Certified correlations of a spin-(1, ½) Heisenberg strip with two sites, one triangle and one square per cell

Each cell n ∈ ℤ has spins aₙ and bₙ of lengths 1 and ½ (ħ = 1), and

H = Σₙ [aₙ·bₙ + bₙ·aₙ₊₁ + aₙ·aₙ₊₁ + bₙ·bₙ₊₂].

Bound the mean of O = bₙ·bₙ₊₁, averaged over n, in every ground state, and then other correlations.

Bounds, including those on probabilities, are rounded outwards (lower ones down, upper ones up). Widths and probabilities come from the printed bounds.

The spectrum of O runs from −0.75 to 0.25. A matrix-product state of bond dimension χ = 48 has energy at most U = −1.9932 per cell. A ground state of H is a trial state for H + tΣₙO, so if that operator's energy is at least L(t), then t⟨O⟩ ≥ L(t) − U.

For t = 2, that operator is the sum of the translates of

K = 0.42 a₁·b₁ + 0.66 a₂·b₂ − 0.08 a₃·b₃ + 0.54 b₁·a₂ + 0.46 b₂·a₃ + 0.5 a₁·a₂ + 0.5 a₂·a₃ + b₁·b₃ + 1.02 b₁·b₂ + 0.98 b₂·b₃.

The lowest sectors of K begin at −2.457 for total spin ½, −2.458 for 3/2 and −1.389 for 5/2. So ⟨O⟩ ≥ (−2.458 + 1.9932)/2 ≥ −0.233.

For t = −2, take

K = 0.6 a₁·b₁ + 0.4 a₂·b₂ + 0.75 b₁·a₂ + 0.25 b₂·a₃ + 0.55 a₁·a₂ + 0.45 a₂·a₃ + b₁·b₃ − b₁·b₂ − b₂·b₃.

The lowest sectors of K begin at −2.395 for total spin ½, −2.4061 for 3/2 and −2.007 for 5/2. So ⟨O⟩ ≤ (−2.407 + 1.9932)/(−2) ≤ 0.207.

Averaged over translations, any state's density matrix on the consecutive sites b₁, a₂, b₂, a₃, b₃, a₄, b₄, a₅, b₅ (written b₁…b₅) has equal marginals on its first and last seven spins. Minimizing the energy over all such matrices, at round values of t picked with hindsight from the optimization below, gives:

t | L(t) | ⟨O⟩
−5 | −2.633 | ≤ 0.128
−2 | −2.174 | ≤ 0.091
−1 | −2.139 | ≤ 0.146
0.5 | −2.129 | ≥ −0.272
1 | −2.152 | ≥ −0.159
2 | −2.328 | ≥ −0.168

With t optimized for each side, and shown rounded, the interval closes as follows. Each row rests on separate certificates, which are not printed. Widths are fractions of the operator's spectral range.

best cluster tried of each length, by L(0) | L(0) | best t (lower, upper) | ⟨O⟩ | width | time
b₁…b₃ | −2.75001 | 2.0, −4.0 | −0.379 to 0.190 | 57% | 0.08 s
a₁…b₃ | −2.370 | 1.906, −3.8 | −0.216 to 0.114 | 33% | 0.1 s
b₁…b₄ | −2.370 | 2.0, −3.7 | −0.190 to 0.107 | 30% | 0.2 s
a₁…b₄ | −2.370 | 2.11, −3.85 | −0.179 to 0.100 | 28% | 0.7 s
b₁…b₅ | −2.124 | 1.35, −2.97 | −0.145 to 0.081 | 23% | 3 s

Without any U, b₁…b₅ allows −0.468 to 0.25; with U = −1.369 (χ = 1), −0.452 to 0.25; with U = −1.728 (χ = 2), −0.297 to 0.161; with U = −1.829 (χ = 4), −0.250 to 0.132; with U = −1.933 (χ = 8), −0.187 to 0.101.

The same method bounds other means. The last two columns, from the density matrix that gives L(0) and from the trial state, are uncertified.

operator | spectral range | proved on b₁…b₅ | width | at L(0) | trial state
aₙ·bₙ | 1.5 | −0.479 to 0.105 | 39% | −0.147 | −0.176
aₙ·aₙ₊₁ | 3 | −1.501 to −0.975 | 18% | −1.372 | −1.258
bₙ·bₙ₊₂ | 1 | −0.501 to −0.290 | 21% | −0.458 | −0.384
bₙ·bₙ₊₁ | 1 | −0.145 to 0.081 | 23% | 0.001 | −0.0001
aₙ·bₙ₊₁ | 1.5 | −0.137 to 0.326 | 31% | 0.109 | 0.139
aₙ·aₙ₊₂ | 3 | 0.087 to 1 | 30% | 0.834 | 0.560
aₙ·bₙ₊₂ | 1.5 | −0.225 to 0.294 | 35% | 0.070 | 0.044
aₙ·aₙ₊₃ | 3 | −1.537 to 0.294 | 61% | −1.308 | −0.417
bₙ·bₙ₊₃ | 1 | −0.358 to 0.213 | 57% | −0.006 | 0.001

These averages over n have consequences. The spins aₙ and bₙ add up to ½ with mean probability 26.3 to 65.3%. The spins bₙ and bₙ₊₂ are entangled for at least some n, as −0.29 < −0.25, the limit for separable states, and form a singlet with mean probability 54.0 to 75.1%. The signs of ⟨aₙ·bₙ⟩, ⟨bₙ·bₙ₊₁⟩, ⟨aₙ·bₙ₊₁⟩, ⟨aₙ·bₙ₊₂⟩, ⟨aₙ·aₙ₊₃⟩ and ⟨bₙ·bₙ₊₃⟩ stay open.